A lower bound worked in full for dimethyl peroxide (CH₃OOCH₃) with C–O at 2.8 Å, (4e, 4o)

The model geometry is C2, with these bond lengths in Å: C1–O1, C2–O2 1.40; O1–O2 1.42; C1–H1, C2–H6 1.10; C1–H2, C2–H5 1.09; C1–H3, C2–H4 1.09. Angles: O2–O1–C1 110°, H1–C1–O1 112°, H2–C1–O1 111°, H3–C1–O1 104°. Dihedrals: C2–O2–O1–C1 113°, O2–O1–C1–H1 −63°, H2–C1–O1–O2 60°, H3–C1–O1–O2 179°. From there C1–O1 and C2–O2 are set to 2.8 Å, the pieces moving rigidly. H is the Coulomb Hamiltonian of 4 electrons in the 4 natural orbitals of a ¹A CASSCF/6-31G solution, with 15 inner orbitals (8 a, 7 b) kept full.

Orbitals (C2 labels; main atomic weights):
1 (a): σ(C–O); O 2p 54%, C 2p 41%
2 (b): σ(C–O); O 2p 55%, C 2p 40%
3 (b): σ*(C–O); C 2p 48%, O 2p 45%
4 (a): σ*(C–O); C 2p 47%, O 2p 46%

With E_pq = Σ_σ a†_pσ a_qσ, and leaving out the constant energy of the nuclei and inner orbitals, H = Σ h_pq E_pq + ½ Σ (pq|rs)(E_pq E_rs − δ_qr E_ps). The integrals below, rounded to whole millihartrees (mEh), define this finite model, whose lower bounds say nothing about the continuum. Those not related to them by permutation symmetry are zero.
h₁₁ = −1212, h₂₂ = −1216, h₃₃ = −1124, h₄₄ = −1125, h₁₄ = −254, h₂₃ = −255
(11|11) = 333, (22|22) = 335, (33|33) = 332, (44|44) = 335, (11|22) = 331, (11|33) = 328, (11|44) = 332, (22|33) = 331, (22|44) = 330, (33|44) = 331
(12|12) = 117, (13|13) = 98, (14|14) = 140, (23|23) = 140, (24|24) = 96, (34|34) = 132
(11|14) = 68, (11|23) = 65, (12|13) = −6, (12|24) = −5, (12|34) = 123, (13|24) = 97, (13|34) = −14, (14|22) = 68, (14|23) = 137, (14|33) = 53, (14|44) = 59, (22|23) = 71, (23|33) = 55, (23|44) = 55, (24|34) = −13

Enclose its lowest singlet energy E by a trial state and a certificate short enough to check.

Energy bounds are rounded outwards (lower ones down, upper ones up), and floors on eigenvalues and the certificate's constant are rounded down. Gaps come from the printed energies.

The determinant Φ with occupations |2200⟩ has E₀ = 2h₁₁ + 2h₂₂ + (11|11) + (22|22) + 4(11|22) − 2(12|12) = −3098. These orthogonal functions have its spin:
E₃₂²Φ/2, with coupling to Φ (23|23) = 140, lies −2h₂₂ + 2h₃₃ − (22|22) + (33|33) − 4(11|22) + 4(11|33) + 2(12|12) − 2(13|13) = 207 above it
E₃₁E₄₂Φ, with squared norm 4 and coupling to Φ 4(13|24) − 2(14|23) = 114
E₄₁²Φ/2, with coupling to Φ (14|14) = 140
E₃₁²E₄₂²Φ/4, with coupling to Φ 0
E₃₁²Φ/2, with coupling to Φ (13|13) = 98
On Φ and these, H − E₀ has the lower triangle [0; 140, 207; 114, −520, 1334; 140, 0, −520, 214; 0, 140, 114, 140, 327; 98, 117, 142, 132, 96, 129]. The coefficients 1, −1.02, −0.51, −1.02, 0.48, 0.42 give E ≤ −3098 − 1369.557/4.528 ≤ −3400.46. Full CI, which is numerically exact, gives E ≤ −3435.177, so the correlation energy E₀ − E is 337.177 mEh.

On 4 electrons, H is a sum over pairs of K = (h + h′)/3 + v, where h and h′ act on the pair's two electrons and v is their repulsion. A singlet has on average 3 singlet and 3 triplet pairs. Each costs at least K's lowest eigenvalue for its spin (the D condition). The normalized pair 11 has 2×(−1212)/3 + 333 = −475.0, and 12 has (−1212 − 1216)/3 + 331 ± 117. Here are K's blocks, as rounded lower triangles, each with a floor on its eigenvalues that was proved by exact elimination.
Singlet 11, 14, 22, 23, 33, 44: [−475.0; −23.6, −307.0; 117.0, −7.1, −475.7; −8.5, 220.0, −19.8, −309.0; 98.0, −19.8, 140.0, −42.4, −417.3; 140.0, −36.3, 96.0, −18.4, 132.0, −415.0] ≥ −618.7
Singlet 12, 13, 24, 34: [−361.3; −26.0, −352.7; −21.7, 260.0, −354.3; 234.0, −45.7, −43.0, −286.7] ≥ −613.6
Triplet 12, 13, 24, 34: [−595.3; −14.0, −548.7; 11.7, −14.0, −546.3; −40.0, 17.7, −17.0, −550.7] ≥ −619.0
Triplet 14, 23: [−587.0; 26.0, −589.0] ≥ −614.1
So E ≥ −3×618.7 − 3×619.0 = −3713.1, a gap of 82% of the correlation energy.

Holes give the Q condition. The full shell has the Fock elements F₁₁ = −1212 + 333 + 2×331 − 117 + 2×328 − 98 + 2×332 − 140 = 748, F₂₂ = −1216 + 335 + 2×331 − 117 + 2×331 − 140 + 2×330 − 96 = 750, F₃₃ = −1124 + 332 + 2×328 − 98 + 2×331 − 140 + 2×331 − 132 = 818, F₄₄ = −1125 + 335 + 2×332 − 140 + 2×330 − 96 + 2×331 − 132 = 828, F₁₄ = 134 and F₂₃ = 130, and the energy tr(h + F) = −1533. Its 4 holes have −F for h and the same repulsion, and form 3 singlet and 3 triplet pairs.
Singlet 11, 14, 22, 23, 33, 44: [−165.7; 33.0, −53.3; 117.0, −7.1, −165.0; −8.5, 220.0, 39.1, −51.7; 98.0, −19.8, 140.0, 16.5, −213.3; 140.0, 20.3, 96.0, −18.4, 132.0, −217.0] ≥ −371.5
Singlet 12, 13, 24, 34: [−51.3; 15.7, −96.0; 18.3, 260.0, −100.0; 234.0, −5.7, −1.3, −85.7] ≥ −358.1
Triplet 12, 13, 24, 34: [−285.3; 27.7, −292.0; −28.3, −14.0, −292.0; −40.0, −22.3, 24.7, −349.7] ≥ −371.3
Triplet 14, 23: [−333.3; 26.0, −331.7] ≥ −358.6
So E ≥ −1533 − 3×371.5 − 3×371.3 = −3761.4, a gap of 97%.

Subtracting squares first does better. Let γ_pq = ⟨E_pq⟩ and Γ_pq,rs = Σ_στ ⟨a†_pσ a†_qτ a_sτ a_rσ⟩ = Γ_qp,sr = Γ_rs,pq in a real state, so that ⟨H⟩ = Σ h_pq γ_pq + ½ Σ (pr|qs) Γ_pq,rs. ‖B‖² is ⟨B†B⟩ summed over any spin components, and P†_pq = a†_p↑a†_q↓ + a†_q↑a†_p↓ (one term if p = q).
s₁ = ‖E₁₂ + E₄₃ + 0.97E₂₁ + 0.97E₃₄‖² = 0.9409γ₁₁ + γ₂₂ + γ₃₃ + 0.9409γ₄₄ + 1.9409Γ₁₂,₂₁ + 1.9409Γ₃₄,₄₃ + 1.94Γ₁₁,₂₂ + 3.8818Γ₁₃,₂₄ + 3.88Γ₁₄,₂₃ + 1.94Γ₃₃,₄₄
s₂ = ‖E₁₄ + 0.9E₂₃ + 0.75E₄₁ + 0.73E₃₂‖² = 0.5625γ₁₁ + 0.5329γ₂₂ + 0.81γ₃₃ + γ₄₄ + 1.5625Γ₁₄,₄₁ + 1.3429Γ₂₃,₃₂ + 1.5Γ₁₁,₄₄ + 2.81Γ₁₂,₄₃ + 2.895Γ₁₃,₄₂ + 1.314Γ₂₂,₃₃
s₃ = ‖P†₂₄ + 0.97P†₁₃ + 0.95P†₁₂ + 0.72P†₃₄‖² = 6.7236 − 1.8434γ₁₁ − 1.9025γ₂₂ − 1.4593γ₃₃ − 1.5184γ₄₄ − 3.2968γ₁₄ − 3.283γ₂₃ + 0.9025Γ₁₂,₁₂ + 0.9025Γ₁₂,₂₁ + 0.9409Γ₁₃,₁₃ + 0.9409Γ₁₃,₃₁ + Γ₂₄,₂₄ + Γ₂₄,₄₂ + 0.5184Γ₃₄,₃₄ + 0.5184Γ₃₄,₄₃ + 1.843Γ₁₂,₁₃ + 1.9Γ₁₂,₂₄ + 1.843Γ₁₂,₃₁ + 1.368Γ₁₂,₃₄ + 1.9Γ₁₂,₄₂ + 1.368Γ₁₂,₄₃ + 1.94Γ₁₃,₂₄ + 1.3968Γ₁₃,₃₄ + 1.94Γ₁₃,₄₂ + 1.3968Γ₁₃,₄₃ + 1.44Γ₂₄,₃₄ + 1.44Γ₂₄,₄₃
s₄ = ‖P†₂₂ + 0.8P†₁₁ + 0.69P†₃₃ + 0.58P†₄₄‖² = 2.4525 − 0.64γ₁₁ − γ₂₂ − 0.4761γ₃₃ − 0.3364γ₄₄ + 0.32Γ₁₁,₁₁ + 0.5Γ₂₂,₂₂ + 0.23805Γ₃₃,₃₃ + 0.1682Γ₄₄,₄₄ + 0.8Γ₁₁,₂₂ + 0.552Γ₁₁,₃₃ + 0.464Γ₁₁,₄₄ + 0.69Γ₂₂,₃₃ + 0.58Γ₂₂,₄₄ + 0.4002Γ₃₃,₄₄
s₅ = ‖P†₁₂ − 0.82P†₂₄ + 0.69P†₃₄ − 0.64P†₁₃‖² = 5.1162 − 1.4096γ₁₁ − 1.6724γ₂₂ − 0.8857γ₃₃ − 1.1485γ₄₄ + 2.5232γ₁₄ + 2.4116γ₂₃ + Γ₁₂,₁₂ + Γ₁₂,₂₁ + 0.4096Γ₁₃,₁₃ + 0.4096Γ₁₃,₃₁ + 0.6724Γ₂₄,₂₄ + 0.6724Γ₂₄,₄₂ + 0.4761Γ₃₄,₃₄ + 0.4761Γ₃₄,₄₃ − 1.28Γ₁₂,₁₃ − 1.64Γ₁₂,₂₄ − 1.28Γ₁₂,₃₁ + 1.38Γ₁₂,₃₄ − 1.64Γ₁₂,₄₂ + 1.38Γ₁₂,₄₃ + 1.0496Γ₁₃,₂₄ − 0.8832Γ₁₃,₃₄ + 1.0496Γ₁₃,₄₂ − 0.8832Γ₁₃,₄₃ − 1.1316Γ₂₄,₃₄ − 1.1316Γ₂₄,₄₃
s₆ = ‖E₁₃ + 0.71E₄₃ + 0.32E₃₁‖² = 0.1024γ₁₁ + 1.5041γ₃₃ + 1.1024Γ₁₃,₃₁ + 0.5041Γ₃₄,₄₃ + 0.64Γ₁₁,₃₃ + 1.42Γ₁₃,₃₄ + 0.4544Γ₁₄,₃₃
s₇ = ‖P†₁₁ − 0.83P†₂₂ + 0.55P†₄₄ − 0.43P†₃₃‖² = 2.1763 − γ₁₁ − 0.6889γ₂₂ − 0.1849γ₃₃ − 0.3025γ₄₄ + 0.5Γ₁₁,₁₁ + 0.34445Γ₂₂,₂₂ + 0.09245Γ₃₃,₃₃ + 0.15125Γ₄₄,₄₄ − 0.83Γ₁₁,₂₂ − 0.43Γ₁₁,₃₃ + 0.55Γ₁₁,₄₄ + 0.3569Γ₂₂,₃₃ − 0.4565Γ₂₂,₄₄ − 0.2365Γ₃₃,₄₄

In ⟨H⟩ − 13s₁ − 29s₂ − 37.3s₃ − 70.7s₄ − 17.5s₅ − 8.4s₆ − 3s₇, these coefficients change:
constant: −6.7236×37.3 − 2.4525×70.7 − 5.1162×17.5 − 2.1763×3 ≥ −520.25
γ₁₁: −1212 − 0.9409×13 − 0.5625×29 + 1.8434×37.3 + 0.64×70.7 + 1.4096×17.5 − 0.1024×8.4 + 3 ≈ −1099.73
γ₂₂: −1216 − 13 − 0.5329×29 + 1.9025×37.3 + 70.7 + 1.6724×17.5 + 0.6889×3 ≈ −1071.46
γ₃₃: −1124 − 13 − 0.81×29 + 1.4593×37.3 + 0.4761×70.7 + 0.8857×17.5 − 1.5041×8.4 + 0.1849×3 ≈ −1068.98
γ₄₄: −1125 − 0.9409×13 − 29 + 1.5184×37.3 + 0.3364×70.7 + 1.1485×17.5 + 0.3025×3 ≈ −1064.81
γ₁₄: −508 + 3.2968×37.3 − 2.5232×17.5 ≈ −429.19
γ₂₃: −510 + 3.283×37.3 − 2.4116×17.5 ≈ −429.75
Γ₁₁,₁₁: 166.5 − 0.32×70.7 − 0.5×3 ≈ 142.38
Γ₁₂,₁₂: 331 − 0.9025×37.3 − 17.5 ≈ 279.84
Γ₁₂,₂₁: 117 − 1.9409×13 − 0.9025×37.3 − 17.5 ≈ 40.61
Γ₁₃,₁₃: 328 − 0.9409×37.3 − 0.4096×17.5 ≈ 285.74
Γ₁₃,₃₁: 98 − 0.9409×37.3 − 0.4096×17.5 − 1.1024×8.4 ≈ 46.48
Γ₁₄,₄₁: 140 − 1.5625×29 ≈ 94.69
Γ₂₂,₂₂: 167.5 − 0.5×70.7 − 0.34445×3 ≈ 131.12
Γ₂₃,₃₂: 140 − 1.3429×29 ≈ 101.06
Γ₂₄,₂₄: 330 − 37.3 − 0.6724×17.5 ≈ 280.93
Γ₂₄,₄₂: 96 − 37.3 − 0.6724×17.5 ≈ 46.93
Γ₃₃,₃₃: 166 − 0.23805×70.7 − 0.09245×3 ≈ 148.89
Γ₃₄,₃₄: 331 − 0.5184×37.3 − 0.4761×17.5 ≈ 303.33
Γ₃₄,₄₃: 132 − 1.9409×13 − 0.5184×37.3 − 0.4761×17.5 − 0.5041×8.4 ≈ 74.87
Γ₄₄,₄₄: 167.5 − 0.1682×70.7 − 0.15125×3 ≈ 155.15
Γ₁₁,₂₂: 117 − 1.94×13 − 0.8×70.7 + 0.83×3 = 37.71
Γ₁₁,₃₃: 98 − 0.552×70.7 − 0.64×8.4 + 0.43×3 ≈ 54.89
Γ₁₁,₄₄: 140 − 1.5×29 − 0.464×70.7 − 0.55×3 ≈ 62.05
Γ₁₂,₁₃: 130 − 1.843×37.3 + 1.28×17.5 ≈ 83.66
Γ₁₂,₂₄: −10 − 1.9×37.3 + 1.64×17.5 = −52.17
Γ₁₂,₃₁: −12 − 1.843×37.3 + 1.28×17.5 ≈ −58.34
Γ₁₂,₃₄: 194 − 1.368×37.3 − 1.38×17.5 ≈ 118.82
Γ₁₂,₄₂: 136 − 1.9×37.3 + 1.64×17.5 = 93.83
Γ₁₂,₄₃: 274 − 2.81×29 − 1.368×37.3 − 1.38×17.5 ≈ 117.33
Γ₁₃,₂₄: 246 − 3.8818×13 − 1.94×37.3 − 1.0496×17.5 ≈ 104.81
Γ₁₃,₃₄: −28 − 1.3968×37.3 + 0.8832×17.5 − 1.42×8.4 ≈ −76.57
Γ₁₃,₄₂: 274 − 2.895×29 − 1.94×37.3 − 1.0496×17.5 ≈ 99.32
Γ₁₃,₄₃: 106 − 1.3968×37.3 + 0.8832×17.5 ≈ 69.36
Γ₁₄,₂₃: 246 − 3.88×13 = 195.56
Γ₁₄,₃₃: −28 − 0.4544×8.4 ≈ −31.82
Γ₂₂,₃₃: 140 − 1.314×29 − 0.69×70.7 − 0.3569×3 ≈ 52.04
Γ₂₂,₄₄: 96 − 0.58×70.7 + 0.4565×3 ≈ 56.36
Γ₂₄,₃₄: 110 − 1.44×37.3 + 1.1316×17.5 ≈ 76.09
Γ₂₄,₄₃: −26 − 1.44×37.3 + 1.1316×17.5 ≈ −59.91
Γ₃₃,₄₄: 132 − 1.94×13 − 0.4002×70.7 + 0.2365×3 ≈ 79.2
Sharing each, unrounded, among its equal moments gives new integrals, and a new K.
Singlet 11, 14, 22, 23, 33, 44: [−448.40; −4.99, −294.82; 37.71, −7.07, −452.07; −8.49, 194.78, −0.88, −281.42; 54.89, −22.50, 52.04, −23.51, −414.87; 62.05, −17.72, 56.36, −18.38, 79.20, −399.56] ≥ −491.42
Singlet 12, 13, 24, 34: [−403.29; −58.97, −390.69; −50.70, 102.06, −384.22; 118.08, −75.14, −63.53, −333.06] ≥ −491.46
Triplet 12, 13, 24, 34: [−484.50; −0.62, −483.64; −1.47, 2.75, −478.09; 0.75, −1.43, −3.62, −482.80] ≥ −484.84
Triplet 14, 23: [−484.20; 0.78, −483.53] ≥ −484.72
So E ≥ −520.25 − 3×491.46 − 3×484.84 = −3449.15, a gap of 4.1%, and with the short trial state −3449.15 ≤ E ≤ −3400.46.

What each square buys, with the weights optimized afresh each time:
square | E ≥ with those up to it | E ≥ with all but it
s₁ | −3604.5 | −3545.3
s₂ | −3530.9 | −3595.1
s₃ | −3488.5 | −3520.6
s₄ | −3469.5 | −3483.9
s₅ | −3457.2 | −3469.5
s₆ | −3449.8 | −3457.2
s₇ | −3448.8 | −3449.8

A semidefinite program over all squares of aa, a†a† and a†a (DQG) certifies −3436.797 (a gap of 0.48%, in 0.02 s). Adding T1 and T2′, the sums of two squares of cubic operators whose three-electron terms cancel, gives −3435.208 (a gap of 0.0092%, in 0.06 s).